Moment hierarchy for the spin-1/2 Heisenberg model on the diamond-decorated honeycomb lattice, J = (1, 1)

Spins 1/2 sit on the infinite honeycomb lattice with every bond replaced by a bonded pair of sites, each joined to both its ends. Its 2D cell has eight sites (A1, A2, B1 to B6), and B3(−1,0) is B3 shifted by (−1,0) cells. Each cell's 15 bonds form two symmetry classes:
class 1, J₁ = 1: A1–B1, A1–B2, A1–B3(−1,0), A1–B4(−1,0), A1–B5, A1–B6, A2–B1, A2–B2, A2–B3, A2–B4, A2–B5(0,1), A2–B6(0,1) (making a connected net)
class 2, J₂ = 1: B1–B2, B3–B4, B5–B6 (making dimers)
H = Σ J Sᵢ·Sⱼ counts each bond once, with ħ = 1. Bound the ground-state energy per site, e.

Bounds and proved ranges are rounded outwards (lower ends down, upper ends up). Gaps and percentages come from the printed numbers.

Let c₁, c₂ be the means of ⟨S·S⟩ over each class. Then e = 1.5 c₁ + 0.375 c₂. Adding angular momenta shows 6c₁ ≥ −2 on a six-arm star (A1, B1, B2, B5, B6, B3(−1,0), B4(−1,0)) and 2c₁ + c₂ ≥ −3/4 on a triangle (A2, B1, B2). Multiplying by 0.125 and 0.375 and summing gives e ≥ −0.5313.

Any state bounds e from above. These repeat a unit along the given cell vectors, perhaps with commuting or disjoint gates on top, so that interval arithmetic can evaluate them on the infinite lattice.
optimized unit | repeated by | e ≤
eight unentangled spins | (1,0) (0,1) | −0.2812
eight spins with 15 commuting gates exp(−iθSᶻSᶻ), one a bond, in local axes | (1,0) (0,1) | −0.3863
one 16-site cluster | (1,0) (1,−2) | −0.4062
one 16-site and one 8-site cluster joined by three 4-site gates | (1,0) (1,−3) | −0.4062

The matrix ⟨P†Q⟩ over any list of operators is positive semidefinite in every state. A ground state averaged over symmetries keeps its energy, so entries can be equated under translations and 24 point operations, and many vanish or coincide by spin symmetries and time reversal. Optimizing over the remaining entries, or moments, is a semidefinite program, whose dual certificate is verified in interval arithmetic. Lists are centred on A1 and B1, with 1 included, and reach is the sum of an operator's sites' distances from the centre, in bonds. For example, with A1, B1, B2 as sites 0 to 2, the matrix's real part, summed over components, includes
P \ Q | S₀ | S₁ | S₂ | iS₀×S₁ | iS₀×S₂
S₀ | 3/4 | c₁ | c₁ | −c₁ | −c₁
S₁ | c₁ | 3/4 | c₂ | c₁ | 0
S₂ | c₁ | c₂ | 3/4 | 0 | c₁
iS₀×S₁ | −c₁ | c₁ | 0 | 3/8 − (1/2)c₁ | (1/2)c₂
iS₀×S₂ | −c₁ | 0 | c₁ | (1/2)c₂ | 3/8 − (1/2)c₁

rung | operators added (how many at each centre) | moments | e ≥ | relative gap to −0.4062 | uncertified c₁, c₂ | seconds
1 | Sᵢ to reach 1 (7+4) | 5 | −0.8438 | 108% | −0.75, 0.75 | <0.1
2 | Sᵢ to reach 7 (91+78) | 86 | −0.8438 | 108% | −0.75, 0.75 | 0.2
3 | Sᵢ·Sⱼ on bonds to reach 8 (45+49) | 157 | −0.5313 | 31% | −0.33, −0.08 | 0.2
4 | Sᵢ×Sⱼ on bonds to reach 9 (69+65) | 360 | −0.4580 | 13% | −0.25, −0.22 | 0.7
5 | rank-2 SᵢSⱼ on bonds to reach 8 (45+49) | 360 | −0.4560 | 12% | −0.27, −0.12 | 0.7
6 | products of spins two steps apart to reach 4 (117+87) | 868 | −0.4334 | 6.7% | −0.25, −0.15 | 2
7 | three-spin products to reach 4 (96+80) | 1371 | −0.4085 | 0.57% | −0.22, −0.22 | 5
8 | Sᵢ to reach 8 (103+114); Sᵢ·Sⱼ on bonds to reach 16 (180+189); Sᵢ×Sⱼ on bonds to reach 16 (180+189); rank-2 SᵢSⱼ on bonds to reach 16 (180+189); products of spins two steps apart to reach 10 (459+453) | 4250 | −0.4084 | 0.54% | −0.22, −0.23 | 96
Rank 2 is the symmetric traceless part of the tensor product, and pairs two steps apart get all three products. Three-spin products live on connected triples, as Sᵢ(Sⱼ·Sₖ) and Sᵢ·(Sⱼ×Sₖ). The levels of a bond require −c₂ ≥ −0.25, but rungs 1 and 2 have −0.75 and −0.75. Rung 3 has 0.08.

Starting from rung 7's −0.4085, each group of operators is either dropped or extended by one shell, and the extensions' gains were used to choose rung 8:
operators | e ≥ if dropped | next reach (how many) | moments | e ≥ if extended
Sᵢ | −0.4125 | 8 (103+114) | 1530 | −0.4085
Sᵢ·Sⱼ on bonds | −0.4087 | 9 (69+65) | 1436 | −0.4085
Sᵢ×Sⱼ on bonds | −0.4139 | 10 (81+65) | 1414 | −0.4085
rank-2 SᵢSⱼ on bonds | −0.4085 | 9 (69+65) | 1436 | −0.4085
products of spins two steps apart | −0.4123 | 6 (171+183) | 1738 | −0.4084
three-spin products | −0.4334 | 5 (96+128) | 1662 | −0.4085
Dropping three-spin products costs most, 0.0249 or 1083% of that rung's gap. Adding Sᵢ·Sⱼ on bonds gained 0.3125 at first, but only 0.0002 of that is lost by dropping them now.

Rung 8 raises the −0.5313 worked out above to −0.4084, with a separate certificate that isn't printed. So −0.4084 ≤ e ≤ −0.4062, which is 0.1250 to 0.1272 below the unentangled state's −0.2812. Diagonalizing 16 sites with periods (1,0) (1,−2) gives an uncertified −0.4062. Minimizing and maximizing a mean under rung 7 and e ≤ −0.4062 bounds it too.
symmetry-averaged mean | rung 8, uncertified | best trial state | proved range
c₁ | −0.216 | −0.167 | −0.273 to −0.166
c₂ | −0.226 | −0.417 | −0.417 to 0.005
S·S on A1–A2 (2 steps) | 0.125 | not run | 0.025 to 0.196
S·S on A1–B3 (3 steps) | −0.057 | not run | −0.149 to 0.033
S·S on A1–A1(1,0) (4 steps) | 0.064 | not run | −0.101 to 0.201

At other values of the spin S, rung 7 and a state with commuting gates, its repeating unit and angles chosen afresh for each row, give these bounds, beside the rung's uncertified means, all divided by S²:
S | e/S² ≥ | e/S² ≤ | relative gap | c₁ | c₂ | S·S on A1–A2
1 | −1.4001 | −1.3239 | 5.8% | −0.91 | −0.09 | 0.81
3/2 | −1.2964 | −1.2551 | 3.3% | −0.94 | 0.31 | 0.88
2 | −1.2490 | −1.2216 | 2.2% | −0.96 | 0.49 | 0.91
5/2 | −1.2221 | −1.2018 | 1.7% | −0.96 | 0.60 | 0.93
3 | −1.2048 | −1.1887 | 1.4% | −0.97 | 0.67 | 0.94